Free energy of the four-level solid-on-solid model on the trilayer square lattice

The infinite trilayer square lattice has sites A, B and C in each cell (x,y). The bonds are A–A(1,0), A–A(0,1), A–B, B–B(1,0), B–B(0,1), B–C, C–C(1,0), C–C(0,1) and their translates, where a bare letter means cell 0. Each site has a height h = 0 to 3, with steps gᵢⱼ = |hᵢ − hⱼ|, and eᵢ is 1 at either wall (h = 0 or 3) and 0 between them. The Boltzmann weight has a factor (2/3)^gᵢⱼ for each bond and (3/4)^eᵢ for each site. Z sums these weights on a box of N sites with free boundaries. Bound p = lim (ln Z)/N, which is −βf per site.

Bounds are rounded outwards (lower ones down, upper ones up). Gaps and percentages come from the printed numbers.

Give the states 0, 1, 2, 3 independent probabilities (4/43, 28/43, 10/43, 1/43) on A and C; (1/14, 51/70, 13/70, 1/70) on B. By Gibbs–Bogoliubov, p is at least any state's entropy plus its mean log weight, here 0.8822 + 1.4748 ln(2/3) + 0.1061 ln(3/4), so p ≥ 0.2536.

Order the sites by y, then x, then letter, and write the weight as a product of one factor W per site, which depends on that site and on a few earlier ones, its shield. Summing over the last site turns its W into a number R(shield), and so on backwards, so each site multiplies Z by between min R and max R. Moving a positive factor from some sites in one W to their translates in another leaves p unchanged, and can make R more even. Each site is numbered 0, and its shield 1, 2, … is the first k of its list, but always includes those before the semicolon, with which it interacts.
A: A(−1,0), A(0,−1); B(−1,0), B(0,−1), A(1,−1), B(1,−1)
B: A, B(−1,0), B(0,−1); C(−1,0), B(1,−1), C(0,−1)
C: B, C(−1,0), C(0,−1); C(1,−1), B(1,−1), C(2,−1)
Shield states are listed up to reflecting the heights.

With nothing moved, only the sites that interact with site 0 matter.
A: W = (2/3)^(g₀₁ + g₀₂) · (3/4)^e₀, so R(00) = 3/4 + 4/9 + 16/81 + 16/243 = 1417/972, R(01) = R(10) = 1/2 + 2/3 + 8/27 + 8/81 = 253/162, R(02) = R(13) = 1/3 + 2×4/9 + 4/27 = 37/27, R(03) = 2×2/9 + 2×8/27 = 28/27, R(11) = 1/3 + 1 + 4/9 + 4/27 = 52/27, R(12) = 2×2/9 + 2×2/3 = 16/9.
B: W = (2/3)^(g₀₁ + g₀₂ + g₀₃) · (3/4)^e₀. The 32 sums run from R(003) = 0.22222 + 0.19753 + 0.13169 + 0.06584 ≈ 0.6173 to R(111) = 0.222 + 1 + 0.296 + 0.066 = 1.584.
C: W = (2/3)^(g₀₁ + g₀₂ + g₀₃) · (3/4)^e₀. The 32 sums run from R(003) = 0.22222 + 0.19753 + 0.13169 + 0.06584 ≈ 0.6173 to R(111) = 0.222 + 1 + 0.296 + 0.066 = 1.584.
Hence, rounding outwards, 28/27 × 0.6172 × 0.6172 ≤ e^(3p) ≤ 52/27 × 1.585 × 1.585, and −0.310 ≤ p ≤ 0.526.

At k = 2, move factors from 1 of A to 0 of A; 2 of A to 0 of A; 1 of B to 0 of A; 2 of B to 0 of B; 3 of B to 0 of B; 1 of C to 0 of B and 3 of C to 0 of C.
A: W = (2/3)^(g₀₁ + g₀₂) · (3/4)^(4e₀ − e₁ − e₂), so R(00) = 0.563 + 0.790 + 0.351 + 0.049 = 1.753, R(01) = R(10) = 0.281 + 0.889 + 0.395 + 0.056 = 1.621, R(02) = R(13) = 0.1875 + 2×0.5926 + 0.0833 = 1.456, R(03) = 2×0.1667 + 2×0.5267 ≈ 1.387, R(11) = 0.141 + 1 + 0.444 + 0.063 = 1.648, R(12) = 2×0.0938 + 2×0.6667 = 1.521.
B: W = (2/3)^(g₀₁ + g₀₂ + g₀₃) · (3/4)^(3e₀ − e₁ − e₂ − e₃) · (4/5)^e₀. The 32 sums run from R(013) = 0.1185 + 0.5267 + 0.3512 + 0.0790 ≈ 1.075 to R(000) = 0.800 + 0.702 + 0.208 + 0.021 = 1.731.
C: W = (2/3)^(g₀₁ + g₀₂ + g₀₃) · (3/4)^e₀ · (5/4)^(−e₀ + e₁ + e₃). The 32 sums run from R(031) = 0.1481 + 0.3704 + 0.2469 + 0.0988 = 0.8642 to R(000) = 0.938 + 0.463 + 0.137 + 0.024 = 1.562.
Hence, rounding outwards, 1.386 × 1.075 × 0.8641 ≤ e^(3p) ≤ 1.754 × 1.732 × 1.563, and 0.084 ≤ p ≤ 0.520.

Next, arbitrary moved factors are optimized for each side separately, the lower one by a local search. The upper bound is then the Markov entropy decomposition, which replaces the entropy per site by that of a site given its shield. Gaps are relative to Δ = p + 0.1091, the gain over uniformly random states, which is 0.426 at the midpoint of the best bounds.
k | shield states | p ≥ | p ≤ | gap/Δ | time
2 | 72 | 0.271 | 0.440 | 40% | 0.1 s
3 | 96 | 0.273 | 0.406 | 31% | 0.2 s
4 | 384 | 0.281 | 0.375 | 22% | 0.5 s
5 | 1,536 | 0.286 | 0.352 | 15% | 2 s
6 | 6,144 | 0.297 | 0.336 | 9.2% | 16 s

Adding B(1,−1) for A, C(0,−1) for B and C(2,−1) for C at k = 6 divides the gap by 1.7, while adding B(−1,0) for A at k = 3 removes 21% of it. The Bethe approximation, 0.3080, is not excluded by the bounds. At k = 4, the upper bound is 0.526 with nothing moved, 0.440 with one-site factors and 0.375 with pairs, as with all factors.

The local distribution that attains the k = 6 upper bound has, uncertified, ⟨gᵢⱼ⟩ = 0.528 and ⟨eᵢ⟩ = 0.139, against 0.553 and 0.106 in the product state. With the weight (3/4)^(eᵢ) changed to w^(eᵢ), w = 1/2 gives p ≤ 0.295 and w = 9/8 gives p ≤ 0.425. As p is convex in ln w, with slope ⟨eᵢ⟩, chords to p ≥ 0.297 prove 0.004 ≤ ⟨eᵢ⟩ ≤ 0.32, averaged over sites.